B₂⁸⁺ at a bond length of 0.24: a lower bound from the local energy of a Jastrow function, built term by term from a shortlist

Two electrons move around these fixed nuclei, with positions (x, y, z) in bohr:
  1: charge 5 at (0, 0, −0.12)
  2: charge 5 at (0, 0, 0.12)
E is the ground-state energy. In atomic units, without the constant repulsion between the nuclei, H = −∇²/2 + V, where ∇ acts on the coordinates of both electrons, u is the distance between them, and V is 1/u plus the sum over electrons and nuclei of −(charge)/(distance). Write Δ for ∇².
A variational calculation with many Gaussians gives −64.066, a little above E (computed). The task is to prove a lower bound without a basis set.

Terms that are alike share a coefficient, and are written as sums:
  Σ is over all the nuclei
  Σ_K is over the pair (1, 2), 0.24 apart
Inside a sum, a is an electron's distance from the first nucleus and b from the second. So |∇a| = 1 and Δa = 2/a, and c = ∇a·∇b is the cosine of the angle between the directions to the two nuclei. Also r² = x² + y² + z². A term for one electron stands for its sum over both.
Terms for both electrons depend on u and, inside a sum, on the electrons' distances a₁ and a₂ from the nucleus, on Hylleraas's coordinates s = a₁ + a₂ and t = a₁ − a₂, and on the scalar product h of their positions measured from it. In those terms p = a₁a₂, and c is instead h/p, the cosine of the angle between the electrons. Then
  |∇s|² = 2, |∇t|² = 2, |∇u|² = 2, |∇h|² = (s² + t²)/2, ∇s·∇t = 0, ∇s·∇u = s(1 − c)/u, ∇s·∇h = sc, ∇t·∇u = t(1 + c)/u, ∇t·∇h = −tc, ∇u·∇h = −u, Δs = 2s/p, Δt = −2t/p, Δu = 4/u, Δh = 0.
They may also use g = Σ(1/(0.02 + a²)), v = z/√(0.05 + r²) and w = z/(0.05 + r²), with a subscript for the electron.

The local energy of φ = exp(−S) is
  W = Hφ/φ = V + ΔS/2 − |∇S|²/2.
For any state ψ, integration by parts gives ⟨ψ|H − W|ψ⟩ = ∫|∇ψ − ψ∇φ/φ|²/2 ≥ 0, so E ≥ inf W (Barta's inequality). Here S must be finite inside the region. It may have cusps, but no kink across a surface, which would add a delta function to W. W is concave in the coefficients of S, so optimizing them is a convex problem with one constraint for each configuration, and only a few constraints are active. Adding a multiple of f to S changes W at the rate Δf/2 − ∇S·∇f. It can raise the best bound by at most its coefficient times the sum of these rates, weighted by the active constraints' Lagrange multipliers. Limits are for ε → 0⁺. Where W diverges, the constraint is that its leading coefficient is not negative, and the rates are those of that coefficient. The rates use the printed coefficients. Multipliers and optimized values are only computed. The multipliers add up to 1, apart from those where W diverges, and negligible ones are left out. “Proved” means that W ≥ the bound was verified for all configurations by interval arithmetic on boxes, with 1/r as a coordinate far away, and with each pole bounded through its coefficient. In six dimensions that is costly, so only the last S is proved. To keep it affordable, the optimization holds the coefficient of each pole at a nucleus above 0.06, and that of 1/u above 0.15. The proved bound is rounded down, and the gaps and the final percentage come from the printed energies.

Start with S = α Σ(a), a product of orbitals on all the nuclei. W's poles at the nuclei must not be negative, so α ≥ 5. But far away all the ∇a are parallel, so |∇S|² tends to at least 200, and the best bound is only −100. S needs each cusp only near its own nucleus.

The first new term comes from a scan of logarithms and reciprocals of sums over the nuclei, with constants sized from the charges and the variational calculation. Every candidate in turn is added, with all the coefficients roughly optimized, and one is picked by how much of the gap to the computed E it closes, with a penalty for its length. The other candidates shown are sampled afterwards, favouring those that gain, but leaving out any that beat it or nearly tie.

Round 1. About 20 candidates are tried for a term βf, including these:
  f = ln(Σ(1/(1 + a))), for which, with m for the sum, ∇m = Σ((−1/(1 + a)²)∇a), Δm = Σ(2/(1 + a)³ − 2/(a(1 + a)²)) and Δf = Δm/m − |∇m|²/m².
  f = ln(Σ(1/(1 + a)²)), for which, with m for the sum, ∇m = Σ((−2/(1 + a)³)∇a), Δm = Σ(6/(1 + a)⁴ − 4/(a(1 + a)³)) and Δf = Δm/m − |∇m|²/m².
  f = ln(Σ(exp(−4a))), for which, with m for the sum, ∇m = Σ((−4 exp(−4a))∇a), Δm = Σ((16 − 8/a) exp(−4a)) and Δf = Δm/m − |∇m|²/m².
  f = ln(Σ(1/(1 + a)⁴)), for which, with m for the sum, ∇m = Σ((−4/(1 + a)⁵)∇a), Δm = Σ(20/(1 + a)⁶ − 8/(a(1 + a)⁵)) and Δf = Δm/m − |∇m|²/m².
  f = ln(Σ(exp(−10a))), for which, with m for the sum, ∇m = Σ((−10 exp(−10a))∇a), Δm = Σ((100 − 20/a) exp(−10a)) and Δf = Δm/m − |∇m|²/m².
With all the coefficients optimized again:
  f | best β | bound
  ln(Σ(1/(1 + a))) | −19 | −77.9
  ln(Σ(1/(1 + a)²)) | −6.2 | −74.2
  ln(Σ(exp(−4a))) | −1.5 | −66.9
  ln(Σ(1/(1 + a)⁴)) | −1.9 | −71.3
  ln(Σ(exp(−10a))) | −0.31 | −68.9
Keep ln(Σ(exp(−4a))), so that S = α Σ(a) + β ln(Σ(exp(−4a))).
Refined further, the optimum has β ≈ −1.55 and α ≈ 0.627, and before rounding gives inf W ≈ −66.92 (computed), which leaves a gap of 2.9 to the computed E.
At the optimum, the active constraint is:
  (1) electron 1 at (−0.133, 0.001, 0.121), 0.13 from nucleus 2; electron 2 at (0.134, 0, −0.12), 0.13 from nucleus 1; u ≈ 0.36: multiplier 1

Later terms often gain nothing until others are there, so a larger search, which is not shown, first makes a shortlist. From about 140 simple terms, sized in the same way, it adds many to S, picking each to reduce the mean square of W's shortfall below a goal near the computed E. It then drops the least useful of them until 10 are left, and repeats the adding and dropping twice more.
The later rounds go back to the S of round 1, and only decide in what order to add these terms, and when to stop. Each optimizes roughly with every unused one, then fully with the three that look best, and keeps the best of those. Their pairs are tried too, and the best pair is kept instead if it does clearly better and none of the three gains much alone. Only then are the pairs shown, without near-ties. A few other terms are drawn at random for comparison. They are never kept, and are left out if they nearly tie with the best of the three, or beat it.

Round 2. The shortlist has 10 candidates for a term γf, and these look best:
  f = u/(0.5 + u), Δf = 4/(u(0.5 + u)) − 8/(0.5 + u)² + 4u/(0.5 + u)³.
  f = Σ(ln(1 + s + u)), Δf = Σ(4/(u(1 + s + u)) + 2s/(p(1 + s + u)) − 4/(1 + s + u)² − 2s(1 − c)/(u(1 + s + u)²)).
  f = Σ_K(ln(0.1 + ab)), Δf = Σ_K(2a/(b(0.1 + ab)) + 2b/(a(0.1 + ab)) + 2c/(0.1 + ab) − a²/(0.1 + ab)² − b²/(0.1 + ab)² − 2abc/(0.1 + ab)²).
Others, for comparison:
  f = Σ(h/(0.3 + s)³), Δf = Σ(−6hs/(p(0.3 + s)⁴) − 6sc/(0.3 + s)⁴ + 24h/(0.3 + s)⁵).
  f = Σ(1/(0.3 + s)), Δf = Σ(4/(0.3 + s)³ − 2s/(p(0.3 + s)²)).
With all the coefficients optimized again:
  f | rate at (1) | best γ | bound
  u/(0.5 + u) | −6.1 | −0.21 | −65.72
  Σ(ln(1 + s + u)) | −9.9 | −0.13 | −65.85
  Σ_K(ln(0.1 + ab)) | 3.4 | 0.18 | −66.28
  Σ(h/(0.3 + s)³) | 15 | 0.066 | −66.27
  Σ(1/(0.3 + s)) | 11 | 0.0071 | −66.84
Keep u/(0.5 + u), so that S = α Σ(a) + β ln(Σ(exp(−4a))) + γu/(0.5 + u).
Refined further, the optimum has γ ≈ −0.213, β ≈ −1.56 and α ≈ 0.646, and before rounding gives inf W ≈ −65.72 (computed), which leaves a gap of 1.7.
At the optimum, the active constraints are:
  (1) electron 1 at (0.121, 0, 0.135), 0.12 from nucleus 2; electron 2 at (0.121, 0, −0.134), 0.12 from nucleus 1; u ≈ 0.27: multiplier 0.81
  (2) electron 1 at (−0.19, 0, 0.04), 0.21 from nucleus 2; electron 2 at (0.19, 0, −0.04), 0.21 from nucleus 1; u ≈ 0.39: multiplier 0.19
  (3) electron 1 at (0.18, 0, 0.03), 0.20 from nucleus 2; electron 2 at (0.18 − 0.1ε, 0.1ε, 0.03 − ε), 0.20 from nucleus 2; u → 0: εW → 3.96γ + 0.99 (to three digits), multiplier 0.45

Round 3. The shortlist has nine candidates for a term δf, and these look best:
  f = 1/Σ(a), for which, with m for the sum, ∇m = Σ((1)∇a), Δm = Σ(2/a) and Δf = 2|∇m|²/m³ − Δm/m².
  f = w₁w₂.
  f = Σ_K(ln(0.1 + ab)).
Others, for comparison:
  f = Σ_K((a − b)⁴), Δf = Σ_K(8(a − b)³/a − 8(a − b)³/b + 24(1 − c)(a − b)²).
  f = Σ(u³/(0.2 + s)³), Δf = Σ(24u/(0.2 + s)³ − 18su(1 − c)/(0.2 + s)⁴ − 6su³/(p(0.2 + s)⁴) + 24u³/(0.2 + s)⁵).
With all the coefficients optimized again:
  f | rates at (1), (2), (3) | weighted sum | best δ | bound
  1/Σ(a) | 89, 80, 0 | 87 | 0.0058 | −65.22
  w₁w₂ | 190, 11, 0 | 160 | 0.0023 | −65.39
  Σ_K(ln(0.1 + ab)) | 6.2, −6.0, 0 | 3.9 | 0.14 | −65.28
  Σ_K((a − b)⁴) | 0.17, 0.023, 0 | 0.14 | 0.53 | −65.66
  Σ(u³/(0.2 + s)³) | 13, −17, 0 | 7.3 | no gain (meaning under about 1% of what is left to gain)
Keep 1/Σ(a), so that S = α Σ(a) + β ln(Σ(exp(−4a))) + γu/(0.5 + u) + δ/Σ(a).
Refined further, the optimum has δ ≈ 0.00579, γ ≈ −0.213, β ≈ −1.54 and α ≈ 0.694, and before rounding gives inf W ≈ −65.22 (computed), which leaves a gap of 1.2.
At the optimum, the active constraints are:
  (1) electron 1 at (0.2, 0, −0.01), 0.23 from nucleus 1; electron 2 at (−0.2, 0, 0.01), 0.23 from nucleus 2; u ≈ 0.40: multiplier 0.98
  (2) electron 1 at (0.12, 0, 0.14), 0.12 from nucleus 2; electron 2 at (0.12, 0, −0.14), 0.12 from nucleus 1; u ≈ 0.28: multiplier 0.02
  (3) electron 1 at (ε, 0, 0.12), on nucleus 2; electron 2 at (0.1, 0, −0.13), 0.10 from nucleus 1; u ≈ 0.27: εW → α − 2.89β − 17.4δ − 5 (to three digits), multiplier 4.5
  (4) electron 1 at (0.18, 0, 0.03), 0.20 from nucleus 2; electron 2 at (0.18 − 0.1ε, 0.1ε, 0.03 − ε), 0.20 from nucleus 2; u → 0: εW → 3.96γ + 0.99 (to three digits), multiplier 1.5

Round 4. The shortlist has eight candidates for a term ηf, and these look best:
  f = Σ(ln(1 + s + u)).
  f = Σ_K(ln(0.1 + ab)).
  f = Σ(1/(0.1 + a²)), Δf = Σ(8a²/(0.1 + a²)³ − 6/(0.1 + a²)²).
Others, for comparison:
  f = Σ(u²/(0.3 + s)³), Δf = Σ(12/(0.3 + s)³ − 12s(1 − c)/(0.3 + s)⁴ − 6su²/(p(0.3 + s)⁴) + 24u²/(0.3 + s)⁵).
  f = √(0.1 + r²), Δf = 3/√(0.1 + r²) − r²/((0.1 + r²)√(0.1 + r²)).
  f = Σ(u²/(1 + s)²), Δf = Σ(12/(1 + s)² − 8s(1 − c)/(1 + s)³ − 4su²/(p(1 + s)³) + 12u²/(1 + s)⁴).
With all the coefficients optimized again:
  f | rates at (1), (2), (3), (4) | weighted sum | best η | bound
  Σ(ln(1 + s + u)) | −13, −0.80, 0.65, 2.8 | −5.6 | −0.052 | −65.10
  Σ_K(ln(0.1 + ab)) | −7.4, 6.1, 2.4, 0 | 3.7 | 0.054 | −65.08
  Σ(1/(0.1 + a²)) | 160, −37, 0, 0 | 160 | 0.0016 | −65.04
  Σ(u²/(0.3 + s)³) | −21, 10, −2.1, 0 | −30 | −0.0068 | −65.13
  √(0.1 + r²) | 0.51, 1.3, 0, 0 | 0.53 | 0.37 | −65.06
  Σ(u²/(1 + s)²) | −4.7, 1.9, −0.071, 0 | −4.9 | −0.038 | −65.09
Keep Σ(1/(0.1 + a²)), so that S = α Σ(a) + β ln(Σ(exp(−4a))) + γu/(0.5 + u) + δ/Σ(a) + η Σ(1/(0.1 + a²)).
Refined further, the optimum has η ≈ 0.00165, δ ≈ 0.00844, γ ≈ −0.213, β ≈ −1.54 and α ≈ 0.753, and before rounding gives inf W ≈ −65.04 (computed), which leaves a gap of 0.97.
At the optimum, the active constraints are:
  (1) electron 1 at (−0.173, 0, 0.131), 0.17 from nucleus 2; electron 2 at (0.173, 0, −0.131), 0.17 from nucleus 1; u ≈ 0.43: multiplier 0.43
  (2) electron 1 at (0.12, 0, 0.16), 0.13 from nucleus 2; electron 2 at (0.12, 0, −0.16), 0.13 from nucleus 1; u ≈ 0.32: multiplier 0.37
  (3) electron 1 at (0.01, 0, 0.05), 0.071 from nucleus 2; electron 2 at (0.1, 0, −0.26), 0.17 from nucleus 1; u ≈ 0.32: multiplier 0.17
  (4) electron 1 at (0, 0, 0.06), 0.060 from nucleus 2; electron 2 at (0, 0, −0.06), 0.060 from nucleus 1; u ≈ 0.12: multiplier 0.03
  (5) electron 1 at (0.01, 0, 0.01), 0.11 from nucleus 2; electron 2 at (0.01 − 0.7ε, 0.1ε, 0.01 − 0.7ε), 0.11 from nucleus 2; u → 0: εW → 4.02γ + 1.01 (to three digits), multiplier 0.85

Round 5. The shortlist has seven candidates for a term ζf, and these look best:
  f = (v₁ − v₂)²/(0.3 + u).
  f = Σ(1/(0.01 + a²)), Δf = Σ(8a²/(0.01 + a²)³ − 6/(0.01 + a²)²).
  f = w₁w₂.
Others, for comparison:
  f = Σ_K(ln(0.1 + (a − b)²)), Δf = Σ_K(4(a − b)/(a(0.1 + (a − b)²)) − 4(a − b)/(b(0.1 + (a − b)²)) + 4(1 − c)/(0.1 + (a − b)²) + 8(a − b)²(c − 1)/(0.1 + (a − b)²)²).
  f = Σ(u²/(0.2 + s)²), Δf = Σ(12/(0.2 + s)² − 8s(1 − c)/(0.2 + s)³ − 4su²/(p(0.2 + s)³) + 12u²/(0.2 + s)⁴).
With all the coefficients optimized again:
  f | rates at (1), (2), (3), (4), (5) | weighted sum | best ζ | bound
  (v₁ − v₂)²/(0.3 + u) | −17, −100, −48, −16, 0 | −53 | −0.0039 | −64.93
  Σ(1/(0.01 + a²)) | 3500, 4100, −5000, −19000, 0 | 1600 | 0.000059 | −64.98
  w₁w₂ | 83, 200, 150, 160, 0 | 140 | 0.0021 | −64.85
  Σ_K(ln(0.1 + (a − b)²)) | 0.77, −15, 11, 20, 0 | −2.7 | −0.0089 | −65.03
  Σ(u²/(0.2 + s)²) | −25, 2.4, −4.6, 60, 0 | −8.8 | no gain
Keep w₁w₂, so that S = α Σ(a) + β ln(Σ(exp(−4a))) + γu/(0.5 + u) + δ/Σ(a) + η Σ(1/(0.1 + a²)) + ζw₁w₂.
Refined further, the optimum has ζ ≈ 0.00211, η ≈ 0.00249, δ ≈ 0.00678, γ ≈ −0.213, β ≈ −1.52 and α ≈ 0.769, and before rounding gives inf W ≈ −64.85 (computed), which leaves a gap of 0.78.
At the optimum, the active constraints are:
  (1) electron 1 at (0.086, 0, 0.115), 0.086 from nucleus 2; electron 2 at (0.529, 0, 0.133), 0.53 from nucleus 2; u ≈ 0.44: multiplier 0.48
  (2) electron 1 at (−0.18, 0, 0), 0.22 from nuclei 1 and 2; electron 2 at (0.18, 0, 0), 0.22 from nuclei 1 and 2; u ≈ 0.36: multiplier 0.44
  (3) electron 1 at (0.11, 0, 0.12), 0.11 from nucleus 2; electron 2 at (0.11, 0, −0.12), 0.11 from nucleus 1; u ≈ 0.24: multiplier 0.06
  (4) electron 1 at (0, 0, −0.06), 0.060 from nucleus 1; electron 2 at (0, 0, 0.06), 0.060 from nucleus 2; u ≈ 0.12: multiplier 0.02
  (5) electron 1 at (ε, 0, 0.12), on nucleus 2; electron 2 at (0.1, 0, −0.13), 0.10 from nucleus 1; u ≈ 0.27: εW → α − 2.89β − 17.4δ − 5 (to three digits), multiplier 1.9
  (6) electron 1 at (0.1, 0, 0.16), 0.11 from nucleus 2; electron 2 at (0.1 − 0.4ε, 0, 0.16 + 0.9ε), 0.11 from nucleus 2; u → 0: εW → 4.06γ + 1.02 (to three digits), multiplier 0.45

Round 6. The shortlist has six candidates for a term κf, and these look best:
  f = Σ_K(ln(0.1 + ab)).
  f = (v₁ − v₂)²/(0.3 + u).
  f = Σ(t²/((0.3 + s)²(0.3 + u))).
Others, for comparison:
  f = Σ(1/((0.2 + a₁²)(0.2 + a₂²))).
  f = √(0.01 + r²), Δf = 3/√(0.01 + r²) − r²/((0.01 + r²)√(0.01 + r²)).
  f = Σ(ln(0.3 + s + u)), Δf = Σ(4/(u(0.3 + s + u)) + 2s/(p(0.3 + s + u)) − 4/(0.3 + s + u)² − 2s(1 − c)/(u(0.3 + s + u)²)).
  f = Σ(ln(0.1 + a²)), Δf = Σ(6/(0.1 + a²) − 4a²/(0.1 + a²)²).
With all the coefficients optimized again:
  f | rates at (1), (2), (3), (4), (5), (6) | weighted sum | best κ | bound
  Σ_K(ln(0.1 + ab)) | −3.9, −3.2, 12, 37, 2.4, 0 | 2.7 | 0.051 | −64.80
  (v₁ − v₂)²/(0.3 + u) | 7.3, 37, −94, −16, 0, 0 | 14 | 0.0040 | −64.81
  Σ(t²/((0.3 + s)²(0.3 + u))) | −16, 11, 4.0, −39, −4.3, 0 | −12 | −0.0051 | −64.84
  Σ(1/((0.2 + a₁²)(0.2 + a₂²))) | 150, −17, −190, −1100, 0, 0 | 31 | no gain
  √(0.01 + r²) | −3.0, 0.28, 2.3, 25, 0, 0 | −0.68 | −0.031 | −64.83
  Σ(ln(0.3 + s + u)) | −0.726, −19.6, 6.61, 119, 1.19, 6.21 | −1.1 | no gain
  Σ(ln(0.1 + a²)) | −12.7, 5.01, 24.3, 100, 0, 0 | −0.43 | no gain
Some pairs, as κf + νg:
  f | g | best κ, ν | bound
  Σ_K(ln(0.1 + ab)) | (v₁ − v₂)²/(0.3 + u) | 0.046, 0.0018 | −64.79
  Σ_K(ln(0.1 + ab)) | Σ(t²/((0.3 + s)²(0.3 + u))) | 0.070, −0.0078 | −64.73
  (v₁ − v₂)²/(0.3 + u) | Σ(t²/((0.3 + s)²(0.3 + u))) | 0.0038, −0.0040 | −64.80
Keep Σ_K(ln(0.1 + ab)) and Σ(t²/((0.3 + s)²(0.3 + u))), so that S = α Σ(a) + β ln(Σ(exp(−4a))) + γu/(0.5 + u) + δ/Σ(a) + η Σ(1/(0.1 + a²)) + ζw₁w₂ + κ Σ_K(ln(0.1 + ab)) + ν Σ(t²/((0.3 + s)²(0.3 + u))).
Refined further, the optimum has ν ≈ −0.00763, κ ≈ 0.071, ζ ≈ 0.00279, η ≈ 0.00197, δ ≈ 0.00442, γ ≈ −0.213, β ≈ −1.43 and α ≈ 0.817, and before rounding gives inf W ≈ −64.73 (computed), which leaves a gap of 0.66.
At the optimum, the active constraints with the largest multipliers, apart from those where W diverges, are:
  (1) electron 1 at (−0.18, 0, 0.08), 0.18 from nucleus 2; electron 2 at (0.18, 0, 0), 0.22 from nuclei 1 and 2; u ≈ 0.37: multiplier 0.25
  (2) electron 1 at (−0.184, 0, 0.054), 0.20 from nucleus 2; electron 2 at (0.184, 0, −0.044), 0.20 from nucleus 1; u ≈ 0.38: multiplier 0.23
  (3) electron 1 at (0, 0, −0.017), 0.10 from nucleus 1; electron 2 at (0, 0, 0.267), 0.15 from nucleus 2; u ≈ 0.28: multiplier 0.21
  (4) electron 1 at (0, 0, 0.18), 0.060 from nucleus 2; electron 2 at (0.01, 0, 0.4), 0.28 from nucleus 2; u ≈ 0.22: multiplier 0.15

Round 7. The shortlist has four candidates for a term τf, and these look best:
  f = Σ(1/(0.01 + a²)).
  f = Σ(t²/(0.3 + s)³), Δf = Σ(4/(0.3 + s)³ − 4t²/(p(0.3 + s)³) − 6st²/(p(0.3 + s)⁴) + 24t²/(0.3 + s)⁵).
  f = Σ(ln(1 + s + u)).
Others, for comparison:
  f = (g₁ − g₂)²/(0.3 + u).
  f = Σ(h/(0.3 + s)³).
With all the coefficients optimized again:
  f | best τ | bound
  Σ(1/(0.01 + a²)) | 0.000096 | −64.70
  Σ(t²/(0.3 + s)³) | 0.025 | −64.67
  Σ(ln(1 + s + u)) | −0.019 | −64.71
  (g₁ − g₂)²/(0.3 + u) | −0.00000016 | −64.73
  Σ(h/(0.3 + s)³) | 0.0048 | −64.71
Keep Σ(t²/(0.3 + s)³), so that S = α Σ(a) + β ln(Σ(exp(−4a))) + γu/(0.5 + u) + δ/Σ(a) + η Σ(1/(0.1 + a²)) + ζw₁w₂ + κ Σ_K(ln(0.1 + ab)) + ν Σ(t²/((0.3 + s)²(0.3 + u))) + τ Σ(t²/(0.3 + s)³).
Refined further, the optimum has τ ≈ 0.025, ν ≈ −0.0249, κ ≈ 0.0532, ζ ≈ 0.00304, η ≈ 0.00309, δ ≈ 0.00523, γ ≈ −0.213, β ≈ −1.46 and α ≈ 0.83, and before rounding gives inf W ≈ −64.67 (computed), which leaves a gap of 0.60.
At the optimum, the active constraints with the largest multipliers, apart from those where W diverges, are:
  (1) electron 1 at (−0.16, 0, 0.15), 0.16 from nucleus 2; electron 2 at (0.15, 0, 0.03), 0.17 from nucleus 2; u ≈ 0.33: multiplier 0.63
  (2) electron 1 at (0, 0, 0.26), 0.14 from nucleus 2; electron 2 at (0, 0, −0.26), 0.14 from nucleus 1; u ≈ 0.52: multiplier 0.16
  (3) electron 1 at (0, 0, 0.01), 0.11 from nucleus 2; electron 2 at (0, 0, −0.32), 0.20 from nucleus 1; u ≈ 0.33: multiplier 0.13
  (4) electron 1 at (0, 0, 0), 0.12 from nuclei 1 and 2; electron 2 at (0, 0, 0.46), 0.34 from nucleus 2; u ≈ 0.46: multiplier 0.05

Round 8. The shortlist has three candidates for a term ξf:
  f = Σ(ln(1 + s + u)).
  f = (v₁ − v₂)²/(0.3 + u).
  f = Σ(1/(0.01 + a²)).
Others, for comparison:
  f = z²/(0.01 + r²)², Δf = 2/(0.01 + r²)² − 28z²/(0.01 + r²)³ + 24r²z²/(0.01 + r²)⁴.
  f = (v₁ − v₂)²/(0.5 + u).
With all the coefficients optimized again:
  f | best ξ | bound
  Σ(ln(1 + s + u)) | −0.054 | −64.54
  (v₁ − v₂)²/(0.3 + u) | −0.0043 | −64.65
  Σ(1/(0.01 + a²)) | 0.000055 | −64.57
  z²/(0.01 + r²)² | 0.000012 | −64.65
  (v₁ − v₂)²/(0.5 + u) | −0.0055 | −64.64
Keep Σ(ln(1 + s + u)), so that S = α Σ(a) + β ln(Σ(exp(−4a))) + γu/(0.5 + u) + δ/Σ(a) + η Σ(1/(0.1 + a²)) + ζw₁w₂ + κ Σ_K(ln(0.1 + ab)) + ν Σ(t²/((0.3 + s)²(0.3 + u))) + τ Σ(t²/(0.3 + s)³) + ξ Σ(ln(1 + s + u)).
Refined further, the optimum has ξ ≈ −0.0546, τ ≈ 0.0637, ν ≈ −0.0696, κ ≈ 0.0732, ζ ≈ 0.00315, η ≈ 0.0025, δ ≈ 0.00576, γ ≈ −0.167, β ≈ −1.45 and α ≈ 0.847, and before rounding gives inf W ≈ −64.54 (computed), which leaves a gap of 0.47.
At the optimum, the active constraints with the largest multipliers, apart from those where W diverges, are:
  (1) electron 1 at (0.022, 0, 0.261), 0.14 from nucleus 2; electron 2 at (0.135, 0, 0.031), 0.16 from nucleus 2; u ≈ 0.26: multiplier 0.42
  (2) electron 1 at (0.158, 0, 0.135), 0.16 from nucleus 2; electron 2 at (0.158, 0, −0.135), 0.16 from nucleus 1; u ≈ 0.27: multiplier 0.38
  (3) electron 1 at (0, 0, 0.01), 0.11 from nucleus 2; electron 2 at (0, 0, 0.46), 0.34 from nucleus 2; u ≈ 0.45: multiplier 0.13
  (4) electron 1 at (−0.16, 0, 0.09), 0.16 from nucleus 2; electron 2 at (0.16, 0, 0.09), 0.16 from nucleus 2; u ≈ 0.32: multiplier 0.06

Round 9. The shortlist has two candidates for a term θf:
  f = (v₁ − v₂)²/(0.3 + u).
  f = Σ(1/(0.01 + a²)).
Others, for comparison:
  f = Σ(u²/(0.3 + s)²), Δf = Σ(12/(0.3 + s)² − 8s(1 − c)/(0.3 + s)³ − 4su²/(p(0.3 + s)³) + 12u²/(0.3 + s)⁴).
  f = Σ_K((a − b)⁴).
  f = Σ(t²/((0.5 + s)(0.5 + u))).
  f = Σ(t²/(1 + s)), Δf = Σ(4/(1 + s) − 4t²/(p(1 + s)) − 2st²/(p(1 + s)²) + 4t²/(1 + s)³).
With all the coefficients optimized again:
  f | best θ | bound
  (v₁ − v₂)²/(0.3 + u) | −0.0034 | −64.46
  Σ(1/(0.01 + a²)) | 0.000056 | −64.42
  Σ(u²/(0.3 + s)²) | 0.015 | −64.52
  Σ_K((a − b)⁴) | −0.23 | −64.53
  Σ(t²/((0.5 + s)(0.5 + u))) | no gain
  Σ(t²/(1 + s)) | no gain
Keep Σ(1/(0.01 + a²)), so that S = α Σ(a) + β ln(Σ(exp(−4a))) + γu/(0.5 + u) + δ/Σ(a) + η Σ(1/(0.1 + a²)) + ζw₁w₂ + κ Σ_K(ln(0.1 + ab)) + ν Σ(t²/((0.3 + s)²(0.3 + u))) + τ Σ(t²/(0.3 + s)³) + ξ Σ(ln(1 + s + u)) + θ Σ(1/(0.01 + a²)).
Refined further, the optimum has θ ≈ 0.0000559, ξ ≈ −0.057, τ ≈ 0.0653, ν ≈ −0.0689, κ ≈ 0.0784, ζ ≈ 0.0032, η ≈ 0.0024, δ ≈ 0.00429, γ ≈ −0.165, β ≈ −1.44 and α ≈ 0.846, and before rounding gives inf W ≈ −64.42 (computed), which leaves a gap of 0.35.
At the optimum, the active constraints with the largest multipliers are:
  (1) electron 1 at (0.17, 0, 0.15), 0.17 from nucleus 2; electron 2 at (0.17, 0, −0.15), 0.17 from nucleus 1; u ≈ 0.30: multiplier 0.45
  (2) electron 1 at (0.068, 0, 0.166), 0.082 from nucleus 2; electron 2 at (0.166, 0, 0.028), 0.19 from nucleus 2; u ≈ 0.17: multiplier 0.19
  (3) electron 1 at (−0.062, 0, 0.097), 0.066 from nucleus 2; electron 2 at (0.322, 0, 0.298), 0.37 from nucleus 2; u ≈ 0.43: multiplier 0.18
  (4) electron 1 at (0, 0, 0.06), 0.060 from nucleus 2; electron 2 at (0, 0, 0.5), 0.38 from nucleus 2; u ≈ 0.44: multiplier 0.08

Round 10. The shortlist has one candidate for a term ωf:
  f = (v₁ − v₂)²/(0.3 + u).
Others, for comparison:
  f = Σ(u/(0.3 + s)²), Δf = Σ(4/(u(0.3 + s)²) − 4s(1 − c)/(u(0.3 + s)³) − 4su/(p(0.3 + s)³) + 12u/(0.3 + s)⁴).
  f = Σ(t²/(0.5 + u)), Δf = Σ(4/(0.5 + u) − 4t²/(p(0.5 + u)) − 4t²(2 + c)/(u(0.5 + u)²) + 4t²/(0.5 + u)³).
With all the coefficients optimized again:
  f | best ω | bound
  (v₁ − v₂)²/(0.3 + u) | −0.0030 | −64.37
  Σ(u/(0.3 + s)²) | 0.0075 | −64.38
  Σ(t²/(0.5 + u)) | −0.047 | −64.40
Keep (v₁ − v₂)²/(0.3 + u), so that S = α Σ(a) + β ln(Σ(exp(−4a))) + γu/(0.5 + u) + δ/Σ(a) + η Σ(1/(0.1 + a²)) + ζw₁w₂ + κ Σ_K(ln(0.1 + ab)) + ν Σ(t²/((0.3 + s)²(0.3 + u))) + τ Σ(t²/(0.3 + s)³) + ξ Σ(ln(1 + s + u)) + θ Σ(1/(0.01 + a²)) + ω(v₁ − v₂)²/(0.3 + u).
Refined further, the optimum has ω ≈ −0.00296, θ ≈ 0.0000498, ξ ≈ −0.0762, τ ≈ 0.0736, ν ≈ −0.074, κ ≈ 0.108, ζ ≈ 0.00204, η ≈ 0.00241, δ ≈ 0.00294, γ ≈ −0.149, β ≈ −1.4 and α ≈ 0.889, and before rounding gives inf W ≈ −64.365 (computed), which leaves a gap of 0.30.

With the coefficients rounded one at a time, optimizing the rest again, and with room left for the interval arithmetic,
  S = 0.894 Σ(a) − 1.403 ln(Σ(exp(−4a))) − 0.144u/(0.5 + u) + 0.0029/Σ(a) + 0.0025 Σ(1/(0.1 + a²)) + 0.002w₁w₂ + 0.11 Σ_K(ln(0.1 + ab)) − 0.075 Σ(t²/((0.3 + s)²(0.3 + u))) + 0.075 Σ(t²/(0.3 + s)³) − 0.08 Σ(ln(1 + s + u)) + 0.00005 Σ(1/(0.01 + a²)) − 0.003(v₁ − v₂)²/(0.3 + u)
is proved to give E ≥ −64.39. Without the electrons' repulsion the energy would be −68.12 (computed), so the bound recovers about 92% of what the repulsion adds.